Order of two Bloch levels at Γ in a rhombohedral lattice with space group R3̄c

A particle in the infinite continuum has H = −∇² + V, with

V = C₁ − C₂
C₁ = [sin(2x − y) − sin(x − 2y) − sin(x + y)] sin 3z
C₂ = cos(2x + 2z) + cos(2y − 2z) + cos(2x − 2y − 2z)

The coordinates are the phases bᵢ·r of the conventional cell's reciprocal basis, so ∇² = ∂x² + ∂x∂y + ∂y² + 0.1∂z², with energies in units of ħ²b₁²/2m. Reciprocal vectors G = (h, j, l) have integer entries with j + l − h divisible by 3, and |G|² = h² + hj + j² + 0.1l².

At Bloch vector k = (0, 0, 0), sector A is even under (x, y, z) → (−x + y, y, z + π) and (x − y, −y, −z + π). Sector B is even under (−x, −x + y, −z + π), and odd under (−x + y, y, z + π). Bound their lowest levels, E_A and E_B, and Δ = E_B − E_A.

Bounds are rounded outwards (lower ones down, upper ones up). Percentages and bounds on Δ come from the printed numbers.

Term by term V ≥ −(1×3 + 1×3) = −6, and subdividing the cell proves V ≥ v = −3.2.

Sector A has symmetrized waves of kinetic energy 0, 1.1, 1.4, …, of which 21 are needed.

function | kinetic energy t | mean square
f₁ = 1 | 0 | 1
f₂ = cos(x + z) − cos(x − y − z) | 1.1 | 1
f₃ = cos(x − 5z) − cos(x − y + 5z) | 3.5 | 1
f₄ = sin(2x − y) sin 3z | 3.9 | 1/4
f₅ = cos(x − 2y − 3z) − cos(x + y + 3z) | 3.9 | 1
f₆ = cos(x − 2y + 3z) − cos(x + y − 3z) | 3.9 | 1
f₇ = cos(2x + 2z) + cos(2x − 2y − 2z) | 4.4 | 1
f₈ = cos(2y − 2z) | 4.4 | 1/2
f₉ = cos(2x − 4z) + cos(2x − 2y + 4z) | 5.6 | 1
f₁₀ = cos(2y + 4z) | 5.6 | 1/2
f₁₁ = cos(3x − 2y − z) − cos(3x − y + z) | 7.1 | 1
f₁₂ = cos(x − 3y + z) − cos(x + 2y − z) | 7.1 | 1
f₁₃ = cos(3x − 2y + 5z) − cos(3x − y − 5z) | 9.5 | 1
f₁₄ = cos(x − 3y − 5z) − cos(x + 2y + 5z) | 9.5 | 1
f₁₅ = cos(4x − 2y) | 12 | 1/2
f₁₆ = cos(2x − 4y) + cos(2x + 2y) | 12 | 1
f₁₇ = cos(4x − 3y + z) − cos(4x − y − z) | 13.1 | 1
f₁₈ = cos(3x − 4y + z) − cos(3x + y − z) | 13.1 | 1
f₁₉ = cos(4x − 3y − 5z) − cos(4x − y + 5z) | 15.5 | 1
f₂₀ = cos(3x − 4y − 5z) − cos(3x + y + 5z) | 15.5 | 1
f₂₁ = cos(4x + 4z) + cos(4x − 4y − 4z) | 17.6 | 1

C₁f₁ = f₄ − (1/2) f₅ + (1/2) f₆
C₂f₁ = f₇ + f₈
Vf₁ = f₄ − 0.5 f₅ + 0.5 f₆ − f₇ − f₈
C₁f₇ = −(1/4) f₂ + (1/4) f₃ − (1/4) f₁₁ − (1/4) f₁₂ + (1/4) f₁₃ + (1/4) f₁₄ − (1/4) f₁₇ + (1/4) f₁₈ + (1/4) f₁₉ − (1/4) f₂₀
C₂f₇ = f₁ + (1/2) f₉ + f₁₀ + f₁₅ + (1/2) f₁₆ + (1/2) f₂₁
Vf₇ = −f₁ − 0.25 f₂ + 0.25 f₃ − 0.5 f₉ − f₁₀ − 0.25 f₁₁ − 0.25 f₁₂ + 0.25 f₁₃ + 0.25 f₁₄ − f₁₅ − 0.5 f₁₆ − 0.25 f₁₇ + 0.25 f₁₈ + 0.25 f₁₉ − 0.25 f₂₀ − 0.5 f₂₁

So f₁ has energy θ = 0, and squared couplings (after normalization) w₄ = 1²/4 = 0.25, w₅ = 0.5² = 0.25, w₆ = 0.5² = 0.25, w₇ = 1² = 1 and w₈ = 1²/2 = 0.5. Orthogonal to f₁ and f₇, H ≥ t + v ≥ 1.1 − 3.2 = −2.1. So E = −2.12 is a lower bound if the Schur complement of H − E on f₁ and f₇ is nonnegative. Each other function lowers that by at most the product of its couplings over t + v − E, which leaves [[a, b], [b, c]], with
a = 2.12 − 0.75/2.82 − 0.5/3.32 ≥ 1.703
c = 6.52 − 0.0625/0.02 − 0.0625/2.42 − 0.75/4.52 − 0.125/6.02 − 0.125/8.42 − 0.75/10.92 − 0.125/12.02 − 0.125/14.42 − 0.25/16.52 ≥ 3.064
b = −1
As a > 0 and ac ≥ b², E_A ≥ −2.12. From above, f₁ + u f₇ has energy (−2 u + 4.4 u²)/(1 + u²), and u = 0.22 gives E_A ≤ −0.21.

Sector B starts at t = 0.9, 1.1, 3, …, of which eleven are needed.

function | t | mean square
g₁ = sin 3z | 0.9 | 1/2
g₂ = sin(2x − y) − sin(x − 2y) − sin(x + y) | 3 | 3/2
g₃ = [cos(2x − y) + cos(x − 2y) + cos(x + y)] sin 3z | 3.9 | 3/4
g₄ = sin(2x − z) − sin(2y + z) − sin(2x − 2y + z) | 4.1 | 3/2
g₅ = sin(2x + 5z) − sin(2y − 5z) − sin(2x − 2y − 5z) | 6.5 | 3/2
g₆ = [sin(2x − y) − sin(x − 2y) − sin(x + y)] cos 6z | 6.6 | 3/4
g₇ = sin(3x − 2y + 2z) + sin(3x − y − 2z) − sin(2x − 3y + 2z) − sin(2x + y − 2z) − sin(x − 3y − 2z) − sin(x + 2y + 2z) | 7.4 | 3
g₈ = sin(3x + 3z) − sin(3y − 3z) − sin(3x − 3y − 3z) | 9.9 | 3/2
g₉ = sin(3x − 3z) − sin(3y + 3z) − sin(3x − 3y + 3z) | 9.9 | 3/2
g₁₀ = [cos(4x − 2y) + cos(2x − 4y) + cos(2x + 2y)] sin 3z | 12.9 | 3/4
g₁₁ = sin(4x − 3y − 2z) + sin(4x − y + 2z) − sin(3x − 4y − 2z) − sin(3x + y + 2z) − sin(x − 4y + 2z) − sin(x + 3y − 2z) | 13.4 | 3

C₁g₁ = (1/2) g₂ − (1/2) g₆
C₂g₁ = −(1/2) g₄ + (1/2) g₅
Vg₁ = 0.5 g₂ + 0.5 g₄ − 0.5 g₅ − 0.5 g₆
C₁g₂ = (3/2) g₁ − g₃ + (1/2) g₈ − (1/2) g₉ − (1/2) g₁₀
C₂g₂ = −(1/2) g₇ + (1/2) g₁₁
Vg₂ = 1.5 g₁ − g₃ + 0.5 g₇ + 0.5 g₈ − 0.5 g₉ − 0.5 g₁₀ − 0.5 g₁₁

Here θ = 0.9, and w₂ = 0.5²×3 = 0.75, w₄ = 0.5²×3 = 0.75, w₅ = 0.5²×3 = 0.75 and w₆ = 0.5²×(3/2) = 0.375. Keeping g₁ and g₂, with E = −2.11 below 1.1 − 3.2:
a = 3.01 − 0.75/3.01 − 0.75/5.41 − 0.375/5.51 ≥ 2.554
c = 15.33 − 1.5/2.81 − 1.5/6.31 − 1.5/8.81 − 0.375/11.81 − 1.5/12.31 ≥ 14.234
b = 1.5
As a > 0 and ac ≥ b², E_B ≥ −2.11. From above, g₁ + u g₂ has energy (0.9 + 3 u + 9 u²)/(1 + 3 u²), and u = −0.21 gives E_B ≤ 0.59.

So far −1.9 ≤ Δ ≤ 2.71, which leaves the order open. Now let P project on a sector's n functions of least kinetic energy, listed above or not. Ritz's upper bound ignores the rest. Schur's lower bound keeps the couplings to them, but lowers V to −3.2 among them. Aronszajn's lowers W = V + 3.2 ≥ 0 to WP(PWP)⁻¹PW, and also bounds the second level, which Temple's inequality needs.

sector | n | Ritz (upper) | Schur | Aronszajn | Temple | (upper − best lower)/splitting | time
A | 1 | 0.00 | −2.11 | −2.11 | no bound | 284% | 3 ms
A | 4 | 0.00 | −1.08 | −0.88 | no bound | 119% | 3 ms
A | 9 | 0.00 | −1.11 | −0.87 | no bound | 117% | 5 ms
A | 20 | −0.496 | −0.529 | −0.524 | −1.017 | 3.8% | 6 ms
A | 44 | −0.508 | −0.521 | −0.520 | −0.778 | 1.6% | 9 ms
A | 97 | −0.51744 | −0.51767 | −0.51766 | −0.52559 | 0.030% | 24 ms
A | 215 | −0.5176223 | −0.5176316 | −0.5176314 | −0.5181831 | 0.0012% | 95 ms
B | 1 | 0.90 | −2.11 | −2.11 | no bound | 406% | 4 ms
B | 3 | 0.59 | −0.33 | −0.15 | no bound | 99.8% | 3 ms
B | 7 | 0.43 | 0.07 | 0.12 | −1.32 | 42% | 4 ms
B | 17 | 0.238 | 0.220 | 0.221 | 0.060 | 2.3% | 5 ms
B | 39 | 0.2252 | 0.2238 | 0.2239 | 0.2044 | 0.18% | 8 ms
B | 87 | 0.2240448 | 0.2240420 | 0.2240421 | 0.2239542 | 0.00036% | 17 ms

Hence 0.7416644 ≤ Δ ≤ 0.7416762, and A is lower. Among all the levels at this k (uncertified), E_A is band 1 and E_B is band 4.

First-order perturbation theory gives Δ = 0.9. Second order gives 0 − 0.75/3.9 − 1.5/4.4 ≈ −0.533 for A, which is provably too low, by about 2.1% of |Δ|. For B it gives 0.9 − 0.75/2.1 − 0.75/3.2 − 0.75/5.6 − 0.375/5.7 ≈ 0.109, which is provably too low, by about 16% of |Δ|.

Against E_B ≈ 0.224, at n = 7 the Ritz value, 0.427, is 0.203 too high and the Schur bound, 0.074, is 0.150 too low. The omitted part of the state has mean kinetic energy 6.9 and mean potential −0.7 (uncertified), where the bound assumes −3.2. Giving every omitted function the least of their kinetic energies, 6.5, makes the Schur bound 0.035, which multiplies its error by 1.3. Using the floor −6 instead makes the Schur bound −0.574, which multiplies its error by 5.3.